Bounds on the magnetization of the periodic Anderson model on the chain at n = 7/5

Spin-½ electrons move on an infinite one-dimensional lattice. Each site i also has a second orbital, labelled i′. The bonds are j–(j+1). Each site has two bonds.

  H = −Σ_bonds t T_ij + Σ_sites [U₂ d_i′ + ε′ n_i′ − v T_ii′],

with T_ij = Σ_σ (c†_iσ c_jσ + h.c.), n_i = n_i↑ + n_i↓ and d_i = n_i↑ n_i↓. Here t = 1, U₂ = 4, ε′ = −1 and v = 2. There are n = 7/5 electrons per site. Let m be twice the total Sᶻ per site, and e(m) the lowest energy per site at that m. How large can m be in a ground state, with and without a field term −b m?

Bounds are rounded outwards (lower ones down, upper ones up), and the lines' intercepts down. Percentages come from the printed numbers, and the percentage of saturation is rounded up.

Lower bounds come from Anderson's argument. In a symmetry-averaged state equivalent terms have equal means, so one cell of H − μ Σ (n_i + n_i′) − 2bSᶻ has the same mean as any cluster operator h with the same total coefficient for each type of term. That mean is at least the lowest level of h over all particle numbers. The coefficients are optimized on the sites 0 1, and then on 0 1 2, there with T_ij and S_i·S_j allowed on further pairs (S_i the spin at i), in 0.9 s a point. Upper bounds are from matrix-product states of bond dimension up to 56. The gap between the two is given relative to the energy 0.591 that the lowest trial state gains over uncorrelated sites, filled at random so as to minimize just the on-site terms. These have energy −3.216.

At m = 1/5, with sites numbered from 1 as listed, the coefficients on two sites, at μ = −1.64 and b = 0, round to
  h = −2(T_11′ + T_22′)/2 − T_12 + 4(d_1′ + d_2′)/2 + 0.64(n_1′ + n_2′)/2 + 1.64(n_1 + n_2)/2.
With 0, 1, 2, … electrons the lowest levels are about 0.00, −0.96, −1.844, −1.845, −1.41, 0.26, 2.52, 5.46, 8.56. The proved minimum gives e ≥ −1.8453 − 1.64 × 1.4 ≥ −4.142.

At m = 1, the coefficients on two sites, at μ = −1.244 and b = 1.805, round to
  h = −2(T_11′ + T_22′)/2 − T_12 + 4(d_1′ + d_2′)/2 + 0.244(n_1′ + n_2′)/2 + 1.244(n_1 + n_2)/2 − 3.61(Sᶻ_1 + Sᶻ_2)/2 − 3.61(Sᶻ_1′ + Sᶻ_2′)/2.
The levels are about 0.00, −2.06, −3.342, −3.342, −3.21, −1.95, −0.20, 3.17, 6.98. The proved minimum gives e ≥ −3.3418 − 1.244 × 1.4 + 1.805 ≥ −3.279.

The table's other lower bounds, including all those on 3 sites, come from separate certificates that are not shown. Unless stated otherwise, what follows uses the better lower bound in each row. Full polarization is m = 7/5. Each certificate holds at every m, as a line of slope b below e(m).
m | lower bound, 2 sites | lower bound, 3 sites | upper bound | gap | the better bound's line
0 | −4.142 | −3.870 | −3.807 | 11% | −3.87
1/5 | −4.142 | −3.860 | −3.799 | 10% | −3.876 + 0.078m
3/5 | −4.001 | −3.818 | −3.740 | 13% | −3.932 + 0.189m
1 | −3.279 | −3.171 | −3.116 | 9.3% | −4.971 + 1.8m
7/5 | −2.557 | −2.410 | −2.364 | 7.8% | –
At full polarization any large enough b will do, so no line is listed.

Without a field, no line may lie above a trial energy at the ground state's m. Here the state with m = 0 reaches −3.807, so m ≤ (−3.807 + 4.971)/1.8 ≤ 0.65. That is 47% of saturation at most. By convexity and spin reversal e(0) is the minimum, so full polarization costs at least −2.410 + 3.807 = 1.397 and at most −2.364 + 3.870 = 1.506 per site. To beat the state with m = 1, saturation needs b ≥ (−2.410 + 3.116)/0.4 ≥ 1.765.

In a field, m minimizes e − bm. A line a + sm and a trial value Φ of e − bm then require a + (s − b)m ≤ Φ.
  At b = 0.4 the state with m = 3/5 reaches −3.980, so m ≥ (−3.980 + 3.876)/(0.078 − 0.4) ≥ 0.32 and m ≤ (−3.980 + 4.971)/(1.8 − 0.4) ≤ 0.71.
  At b = 0.7 the state with m = 3/5 reaches −4.160, so m ≥ (−4.160 + 3.876)/(0.078 − 0.7) ≥ 0.45 and m ≤ (−4.160 + 4.971)/(1.8 − 0.7) ≤ 0.74.
  At b = 1.1 the state with m = 3/5 reaches −4.400, so m ≥ (−4.400 + 3.932)/(0.189 − 1.1) ≥ 0.51 and m ≤ (−4.400 + 4.971)/(1.8 − 1.1) ≤ 0.82.
  At b = 1.4 the state with m = 3/5 reaches −4.580, so m ≥ (−4.580 + 3.932)/(0.189 − 1.4) ≥ 0.53 and m ≤ (−4.580 + 4.971)/(1.8 − 1.4) ≤ 0.98.

Convexity also brackets the field that holds a given m between chords (lower limits under 0.01 are left out):
  m = 1/5: b ≤ (−3.740 + 3.860)/0.4 ≤ 0.30
  m = 3/5: b ≤ (−3.116 + 3.818)/0.4 ≤ 1.76
  m = 1: b ≥ (−3.171 + 3.740)/0.4 ≥ 1.42 and b ≤ (−2.364 + 3.171)/0.4 ≤ 2.02